Weighted clusters for the spin-1 Heisenberg model on a four-coordinated tetragonal net, J = (0.6, 1, 0.4)

Spins 1 sit on an infinite four-coordinated tetragonal net. Its 3D cell has eight sites (A1 to A8), and A5(−1,0,1) is A5 shifted by (−1,0,1) cells. Each cell's 16 bonds form three symmetry classes:
class 1, J₁ = 0.6: A1–A2, A1–A3, A2–A7, A3–A7, A4–A5, A4–A8, A5–A6, A6–A8 (making squares)
class 2, J₂ = 1: A1–A4, A2–A5(−1,0,1), A3–A8(0,1,1), A6–A7(1,−1,0) (making dimers)
class 3, J₃ = 0.4: A1–A7(0,−1,0), A2–A3(−1,0,0), A4–A6(0,1,0), A5–A8(1,0,0) (making dimers)
H = Σ J Sᵢ·Sⱼ counts each bond once, with ħ = 1. Bound the ground-state energy per site, e.

Bounds are rounded outwards (lower ones down, upper ones up). Unless stated otherwise, gaps and percentages come from the printed numbers.

Let c₁, c₂, c₃ be the means of ⟨S·S⟩ over each class. Then e = 0.6 c₁ + 0.5 c₂ + 0.2 c₃. Adding angular momenta shows c₂ + c₃ ≥ −3 on a two-arm star (A1, A4, A7(0,−1,0)) and 2c₁ + c₂ ≥ −4 on a three-arm star (A1, A2, A3, A4). Multiplying by 0.2 and 0.3 and summing gives e ≥ −1.8000.

Any state bounds e from above. These repeat a unit along the given cell vectors, perhaps with commuting or disjoint gates on top, so that interval arithmetic can evaluate them on the infinite lattice.
optimized unit | repeated by | e ≤
16 unentangled spins | (1,1,0) (1,0,−1) (1,−1,0) | −1.3 + 10⁻⁶
16 spins with 32 commuting gates exp(−iθSᶻSᶻ), one a bond, in local axes | (1,1,0) (1,0,−1) (1,−1,0) | −1.4965
two 8-site clusters | (1,1,0) (1,0,−1) (1,−1,0) | −1.4624
two 8-site clusters joined by two 3-site and five 2-site gates | (1,1,0) (1,0,−1) (1,−1,0) | −1.4944

For Anderson's cluster bound, spread one cell's total couplings, 4.8 for c₁, 4 for c₂ and 1.6 for c₃, over the matching terms in a cluster, to make an operator W. Averaged over its symmetry copies, ⟨W⟩ = 8e in the ground state, so e ≥ λ/8 for its lowest eigenvalue λ. The weights can be tuned, and other terms added with weights that cancel over equivalent places, since neither changes that average. These are five of 34 clusters tried with tuned weights, each the best trade-off of bound and simplicity in its size range, except IV, picked as a weaker contrast:
I, A1 with its four neighbours: A1, A2, A3, A7(0,−1,0), A4
II, A1 with its four neighbours and one further site: A1, A2, A3, A7(0,−1,0), A4, A5(−1,0,1)
III, a class-1 bond with five of its six neighbours and one further site: A1, A2, A3, A7, A7(0,−1,0), A5(−1,0,1), A4, A6(−1,1,0)
IV, a class-2 bond with its six neighbours: A1, A4, A3, A8, A6(0,1,0), A7(0,−1,0), A2, A5
V, a class-2 bond with its six neighbours and two further sites: A1, A4, A3, A8, A6(0,1,0), A7(0,−1,0), A2, A5, A6, A7

The table has certified lower bounds on e, with the number of free weights in brackets. The gap is from a row's best bound to the best trial state's energy, relative to that energy's magnitude, 1.4965.
cluster | sites | bonds by class | equal weights | tuned weights | added pair terms | added four-site terms | gap | seconds
I | 5 | 2+1+1 | −1.6598 | −1.6598 (1) | −1.6598 (2) | none free | 11% | <0.1
II | 6 | 2+2+1 | −1.7017 | −1.6544 (2) | −1.6532 (6) | none free | 10% | 0.1
III | 8 | 4+3+1 | −1.6794 | −1.6447 (5) | −1.6277 (26) | −1.6276 (75) | 8.8% | 6
IV | 8 | 4+1+2 | −1.6584 | −1.6584 (1) | −1.6584 (2) | none free | 11% | 0.3
V | 10 | 8+1+2 | −1.7512 | −1.6495 (3) | −1.6304 (8) | not run | 8.9% | 26
On III, tuned weights close 19% of the gap from −1.6794, added pair terms 9.3% and added four-site terms 0.055%. The 6 sites of II beat the 8 of IV by 0.0052.

Number the sites of III from 1 to 8. Each row's terms share its weight evenly.
for | terms | equal weight | mean in a ground state of that W | tuned weight
c₁ | 1–2 | 1.2 | −0.997 | 2.2
c₁ | 1–3 | 1.2 | −1.155 | 1.7
c₁ | 2–4 | 1.2 | −1.077 | 0.6
c₁ | 3–4 | 1.2 | −1.292 | 0.3
c₂ | 1–7 | 4/3 | −1.276 | 2.8
c₂ | 2–6 | 4/3 | −1.600 | 0.8
c₂ | 4–8 | 4/3 | −1.475 | 0.4
c₃ | 1–5 | 1.6 | −1.380 | 1.6
Equal weights let c₁ be −1.292 on 3–4 but −0.997 on the equivalent 1–2. Tuning gives these two terms the weights 0.30 and 2.2, and both means become −1.167 in a mixture of the tuned W's lowest states. For total Sᶻ = 0, 1, 2, 3, 4, W's lowest levels are −13.1589, −13.1589, −13.1589, −12.6180, −11.7319, and no other sector goes below the least of them. With these rounded weights, interval Cholesky factorization proves W ≥ −13.1589, so e ≥ −1.6449. The table's −1.6447 comes from a separate certificate, with the weights tuned to seven decimals.

That optimum still tells apart operators that the lattice makes equivalent. Added terms equalize the sets (a) and (b) in turn, each the best of up to four tried, using three of the 21 further free weights.
set | added terms | mean just before its turn | weight
(a) | S·S on 1–8 | −0.732 | 0.49
(a) | S·S on 3–6 | −1.129 | 0.06
(a) | S·S on 4–7 | −0.958 | −0.55
(b) | S·S on 1–4 | 0.876 | −1.23
(b) | S·S on 2–3 | 0.901 | 1.23
The eight earlier weights are now 2.24, 2.19, 0.19, 0.18, 3.54, 0.08, 0.38, 1.6. With this rounding, W ≥ −13.0303, so e ≥ −1.6288, a gain of 0.0161. With unrounded weights, the two steps bring 80% and 20% of the gain. The table's −1.6277 comes from a separate certificate, with all 26 free weights tuned to seven decimals.

The best lower bound is the table's entry for III with added four-site terms, whose certificate isn't printed. So −1.6276 ≤ e ≤ −1.4965, which is 0.1965 to 0.3276 below the unentangled state's −1.3. Quantum Monte Carlo on 1152 sites at temperature 1/20 gives an uncertified −1.5284 ± 0.0003, 76% of the way from the lower bound to the upper.
uncertified mean | optimum of cluster III | best trial state | difference × coefficient in e
c₁ | −1.1620 | −1.0799 | 0.0493
c₂ | −1.4230 | −1.2998 | 0.0616
c₃ | −1.0945 | −0.9939 | 0.0201
The last column adds up to 0.1310, which differs from cluster III's gap of 0.1311 owing to rounding.

Retuning cluster III, without added terms, at other values of J₁ gives these bounds, beside its uncertified means:
J₁ | e ≥ | c₁ | c₂ | c₃
0 | −1.1078 | −0.11 | −1.82 | −1.00
0.2 | −1.2293 | −0.83 | −1.67 | −1.14
0.4 | −1.4211 | −1.06 | −1.53 | −1.16
0.8 | −1.8850 | −1.23 | −1.35 | −1.12
1 | −2.1356 | −1.27 | −1.29 | −1.09
1.4 | −2.6568 | −1.33 | −1.18 | −1.03
Used as a trial state at another J₁, the original ground state has energy e + (c₁)(J₁ − 0.6), which can't be below that row's bound. Since e ≤ −1.4965, J₁ = 1.4 gives c₁ ≥ (−2.6568 + 1.4965)/0.8 ≥ −1.451 and J₁ = 0.2 gives c₁ ≤ (−1.2293 + 1.4965)/(−0.4) ≤ −0.668.